The Ising ferromagnet in a field on the NbO net, from its Lee–Yang zeros

The infinite NbO net has sites A, B and C in each cell (r₁,r₂,r₃). The bonds are A–B, A–B(−1,−1,0), A–C, A–C(−1,0,−1), B–C(0,1,0), B–C(0,0,−1) and their translates, where a bare letter means cell 0. Relative to all spins up, each bond of unlike spins has weight u = e^(−2βJ) = 3/5, and each down spin z = e^(−2βh) = 1/2. Bound p = lim (ln Z)/N per site.

Bounds are rounded outwards (lower ones down, upper ones up), and the table's gaps come from the printed numbers.

By Lee and Yang all zeros lie at z = e^(iθ), so p is the mean of g(x) = ½ ln(1/4 + (1/2)x) over x = 2 − 2cos θ in [0, 4], and g's derivatives alternate in sign. The cluster expansion p = Σ bₖzᵏ gives cₖ = ⟨cos kθ⟩ = −k bₖ, and then ⟨x⟩ = 2 − 2c₁, ⟨x²⟩ = 6 − 8c₁ + 2c₂, and so on.

A cell has three sites of coordination 4, six bonds, no triangles and no four-rings. Expanding the density of down spins on Weitz's tree of self-avoiding walks gives:
b₁ = u⁴, so c₁ = −81/625
b₂ = 2u⁶ − (5/2)u⁸, so c₂ ≈ −0.1026
b₃ = 6u⁸ − 16u¹⁰ + (31/3)u¹², so c₃ ≈ −0.07957
b₄ = 22u¹⁰ − 91u¹² + 122u¹⁴ − (213/4)u¹⁶, so c₄ ≈ −0.06208
b₅ = 91u¹² − 512u¹⁴ + 1054u¹⁶ − 944u¹⁸ + (1556/5)u²⁰, so c₅ ≈ −0.04857
b₆ = (4/3)u¹² + 400u¹⁴ − 2887u¹⁶ + 8080u¹⁸ − 11068u²⁰ + 7446u²² − (3945/2)u²⁴, so c₆ ≈ −0.03903
The next cₖ are about −0.0308, −0.0238, −0.0178, −0.0124, −0.00767.

For k = 0, 1, …, the moments mₖ = ⟨xᵏ⟩ begin 1, 1412/625, 533712/78125, then about 22.8154, 79.9162, 287.815. The means of (4 − x)xᵏ begin 1088/625, 172288/78125, then about 4.51063, 11.3455, 31.8500. These means, and the rules and series below, use the unrounded cₖ.

A Gauss, Radau or Lobatto rule replaces the spectrum by a few weighted nodes with the same moments up to order K, fixing none, one or both ends of x's range as nodes. The others are the roots of a polynomial that is orthogonal under the weight which vanishes at those ends. The rule integrates a Hermite interpolant of g, whose remainder has one sign, so rules with a node at 0 give lower bounds and the others upper bounds.
K = 1: Lobatto gives (272/625) g(0) + (353/625) g(4) ≈ −0.302 + 0.229, so p ≥ −0.073.
   Gauss gives g(1412/625), so p ≤ 0.161.
K = 2: Radau gives 0.2529 g(0) + 0.7471 g(3.024) ≈ −0.1753 + 0.2116, so p ≥ 0.036.
   Radau gives 0.6369 g(1.267) + (659/1815) g(4) ≈ −0.039 + 0.147, so p ≤ 0.108.
K = 3: Lobatto gives 0.16565 g(0) + 0.5516 g(2.045) + 0.2827 g(4) ≈ −0.1148 + 0.0665 + 0.1146, so p ≥ 0.066.
   Gauss, from the roots of x² − 4.273x + 2.822, gives 0.4535 g(0.8164) + 0.5465 g(3.457) ≈ −0.0948 + 0.1864, so p ≤ 0.092.
K = 4: Radau, from the roots of x² − 5.0631x + 5.2112, gives 0.11594 g(0) + 0.4324 g(1.437) + 0.45170 g(3.6259) ≈ −0.0804 − 0.0069 + 0.1635, so p ≥ 0.0762.
   Radau, from the roots of x² − 3.280x + 1.564, gives 0.34392 g(0.57906) + 0.4343 g(2.701) + 0.22174 g(4) ≈ −0.10611 + 0.10213 + 0.08991, so p ≤ 0.0860.

Gaps are relative to the last row's midpoint, p ≈ 0.0824, and K = 9 is skipped.
K | p ≥ | p ≤ | gap/p
5 | 0.0799 | 0.0839 | 4.9%
6 | 0.0813 | 0.0830 | 2.1%
7 | 0.08194 | 0.08263 | 0.84%
8 | 0.08218 | 0.08248 | 0.36%
10 | 0.082337 | 0.082393 | 0.068%
11 | 0.082356 | 0.082382 | 0.032%
These rules and 11 exact moments took 2 s. Up to K = 1 the lower rules don't beat the trivial p ≥ 0. The cluster expansion begins with about 0.06480 + 0.01283 + 0.003316 + 0.0009700 ≈ 0.08192. Over a range of z, K = 8 gives:
z | p ≥ | p ≤
1/10 | 0.013501 | 0.013502
1/4 | 0.036093 | 0.036095
1/2 | 0.08218 | 0.08248
3/4 | 0.1405 | 0.1489
9/10 | 0.169 | 0.207

The magnetization is M = ⟨(3/4)/(1/4 + (1/2)x)⟩. That function's derivatives have the opposite signs, so the K = 11 rules swap sides and give 0.78620 ≤ M ≤ 0.78677. Using only |cₖ| ≤ 1 beyond order 11 would leave a gap of 7.6×10⁻⁵ in p, 2.9 times the one in the row K = 11.